Partition function of an Ising antiferromagnet on the icosahedron

Spins σ = ±1 on sites a to l have H = −ΣJσσ′ over 30 bonds.
J = −1: ab, af, ah, ai, al, bc, bf, bg, bi, cd, cg, ci, cj, de, dg, dj, dk, ef, eg, ek, el, fg, fl, hi, hj, hk, hl, ij, jk, kl
Bound ln Z at kT = 2.

Bounds are rounded outwards (lower ones down, upper ones up), and the gaps between them come from the printed numbers.

As a trial state, keep only the tree al, bf, bi, cg, cj, dg, dk, ef, el, hi, hk. Correlations multiply along it, with t = tanh(1/2) = 0.4621, so the other bonds' J⟨σσ⟩ are: ab via lef, −t⁴; af via le, t³; ah via lefbi, −t⁶; ai via lefb, t⁵; bc via ihkdg, −t⁶; bg via ihkd, t⁵; cd via g, −t²; ci via gdkh, t⁵; de via khibf, −t⁶; dj via gc, t³; eg via fbihkd, t⁷; ek via fbih, t⁵; fg via bihkd, −t⁶; fl via e, −t²; hj via kdgc, t⁵; hl via ibfe, t⁵; ij via hkdgc, −t⁶; jk via cgd, −t⁴; kl via hibfe, −t⁶. Gibbs–Bogoliubov adds (−2t² + 2t³ − 2t⁴ + 6t⁵ − 6t⁶ + t⁷)/T to 12 ln 2 + 11 ln cosh(1/2), so ln Z ≥ 9.514. Retuning the tree's correlations gives 9.543, with cg moving most, to −0.36.

If a random tree contains each bond with probability ρ, then H is the mean of tree models with couplings J/ρ, and convexity bounds ln Z from above. With the three trees
ai, bi, cd, cg, ef, ek, fg, fl, hj, hl, ij
ab, af, al, bg, cd, ci, cj, dg, el, hk, jk
af, ah, bc, bf, bg, de, dj, dk, eg, hi, kl
equally likely, ln Z ≤ 12 ln 2 + 9 ln cosh(3/2) + 2 ln cosh(3/4) ≤ 16.534. Over all 5,184,000 spanning trees, ρ is the effective resistance: 11/30 on every bond. That gives 16.390.

Any n sites can hold Σρ ≤ n − 1, and within that limit the best ρ evens out |J|/ρ. The densest part is the whole graph, with Σ|J| = 30 for eleven tree bonds. So ln Z ≤ 12 ln 2 + 11 ln cosh(15/11) ≤ 16.390, whatever the signs.

Splitting Z by the relative signs of some spins merges them into one, which feels the sum of their fields. Each line bounds one branch's ln Z with its own best ρ, after any constant ΣJσσ′/T among the merged spins.
a = b: field −c − 2f − g − h − 2i − l; −1/2 + 11 ln 2 + 10 ln cosh(29/20) ≤ 15.2288
a = −b: field c + g − h − l; 1/2 + 11 ln 2 + 10 ln cosh(5/4) ≤ 14.4821
a = b = f: field −c − e − 2g − h − 2i − 2l; −3/2 + 10 ln 2 + 9 ln cosh(3/2) ≤ 13.1305
a = b = −f: field −c + e − h − 2i; 1/2 + 10 ln 2 + 9 ln cosh(23/18) ≤ 13.3662
a = −b = f: field c − e − h − 2l; 1/2 + 10 ln 2 + 9 ln cosh(23/18) ≤ 13.3662
a = −b = −f: field c + e + 2g − h; 1/2 + 10 ln 2 + 9 ln cosh(23/18) ≤ 13.3662
a = b = f = g: field −2c − d − 2e − h − 2i − 2l; −5/2 + 9 ln 2 + 8 ln cosh(25/16) ≤ 11.038
a = b = f = −g: field d − h − 2i − 2l; −1/2 + 9 ln 2 + 8 ln cosh(21/16) ≤ 11.253
a = b = −f = g: field −2c − d − h − 2i; 1/2 + 9 ln 2 + 6 ln cosh(4/3) + 2 ln cosh(5/4) ≤ 12.254
a = b = −f = −g: field d + 2e − h − 2i; 1/2 + 9 ln 2 + 8 ln cosh(21/16) ≤ 12.253
a = −b = f = g: field −d − 2e − h − 2l; 1/2 + 9 ln 2 + 6 ln cosh(4/3) + 2 ln cosh(5/4) ≤ 12.254
a = −b = f = −g: field 2c + d − h − 2l; 1/2 + 9 ln 2 + 8 ln cosh(21/16) ≤ 12.253
a = −b = −f = g: field −d − h; 3/2 + 9 ln 2 + 7 ln cosh(15/14) + ln cosh(1) ≤ 11.597
a = −b = −f = −g: field 2c + d + 2e − h; −1/2 + 9 ln 2 + 8 ln cosh(21/16) ≤ 11.253
The table sums Z over these branches and those of further splits, giving each its own retuned tree for the lower bound. The spins are picked greedily for the upper bound, in an untimed search. Gaps are relative to ln Z − 12 ln 2, which by enumeration is 2.251.
spins merged | ln Z ≥ | ln Z ≤ | gap | time
ab | 9.741 | 15.617 | 261% | 0.2 s
abf | 9.939 | 14.699 | 211% | 0.3 s
abfg | 10.056 | 13.968 | 174% | 0.5 s
abfgc | 10.179 | 13.545 | 150% | 0.8 s
abfgci | 10.280 | 12.709 | 108% | 1 s
abfgcid | 10.369 | 12.437 | 92% | 2 s
abfgcidk | 10.503 | 11.596 | 49% | 3 s

Of 20 rings of 3 bonds, all are frustrated; of 30 rings of 4 bonds, none is frustrated. Enumeration gives the levels −10 (×72), −8 (×240), −6 (×400), −4 (×600), … and ln Z = 10.569. Bethe's choice ρ = 1 gives 11.921, which the bounds already show to be too high. At other temperatures, without branching, ln Z is bounded as follows.
T | tree ≥ | exact | reweighted ≤
8 | 8.40 | 8.52 | 8.95
4 | 8.63 | 9.02 | 10.70
1 | 12.82 | 14.73 | 30.75
1/2 | 22.17 | 24.34 | 60.70